Proving the ground-state spin of a six-site cluster with 13 bonds as a site energy varies

The six sites have one orbital each, and the 13 bonds are 1–2–3–4–5–6, 1–3, 1–4, 1–5, 1–6, 2–4, 2–5, 2–6 and 3–5. The Hamiltonian is H = −t Σ hᵢⱼ + U Σ nᵢ↑nᵢ↓, where hᵢⱼ = Σσ (c†ᵢσ cⱼσ + h.c.) hops along a bond. Here t = 1 and U = 4, so energies are in units of t.

Let H(λ) be this Hamiltonian with the energy of site 6 lowered by λ. E(S) is the finite model's lowest energy with eight electrons and total spin S. Which spin is lowest at each point of 0 ≤ λ ≤ 1?

Lower bounds are rounded down, intervals where the spin is proved are rounded inwards, and those that contain a crossing outwards. Percentages come from the printed intervals.

Values on a grid prove nothing in between, but each E is a minimum of functions linear in λ, and so is concave. It therefore lies above the chord through any two lower bounds, between their points, and below the straight line ⟨H(λ)⟩ of any one trial state, whose slope is that state's occupation of the shifted sites, with a minus sign. The lower bounds below come from verified Cholesky factorizations (the numbers of multiplets are 105 for S = 1 and 15 for S = 2; 0.08 s in all), and the lines from the lowest state at each point, rounded upwards.

λ | E(1) ≥ | line above E(1) | E(2) ≥ | line above E(2) | other spins ≥
0 | 3.1634 | 3.1635 − 1.4469λ | 3.1964 | 3.1965 − 1.6565λ | 3.2654
0.16 | 2.9289 | 3.1664 − 1.4837λ | 2.9290 | 3.1988 − 1.6857λ | 3.0412
0.2 | 2.8694 | 3.1681 − 1.4929λ | 2.8614 | 3.2001 − 1.6927λ | 2.9844
1 | 1.6053 | 3.2666 − 1.6611λ | 1.4586 | 3.2646 − 1.8059λ | 1.7850

The lines above E(2) from λ = 0.2 and 1 meet at λ ≈ 0.5698, at a height of 2.2356. The nearest rival chord, under E(1), is at 2.2851 there and clears both ends too, so S = 2 on that whole interval. Between λ = 0 and 0.16, the chord under E(2) minus the line 3.1635 − 1.4469λ above E(1) goes from 0.0329 to −0.002996, which gives S = 1 from 0 up to 0.146. The points were chosen one at a time, each near the middle of a long stretch that was still open. Using every interval's chords and the lines from its two ends, they decide this much:

point added | proved | share of the range left open
0 and 1 | S = 1 on (0, 0.11); S = 2 on (0.34, 1) | 23%
0.2 | S = 1 on (0, 0.155); S = 2 on (0.165, 1) | 1.0%
0.16 | S = 1 on (0, 0.1599); S = 2 on (0.161, 1) | 0.11%

The triplet and the quintet cross somewhere in 0.1599 ≤ λ ≤ 0.1610. At λ = 0.16 their lines' slopes are −1.4837 and −1.6857, so raising λ favours the quintet.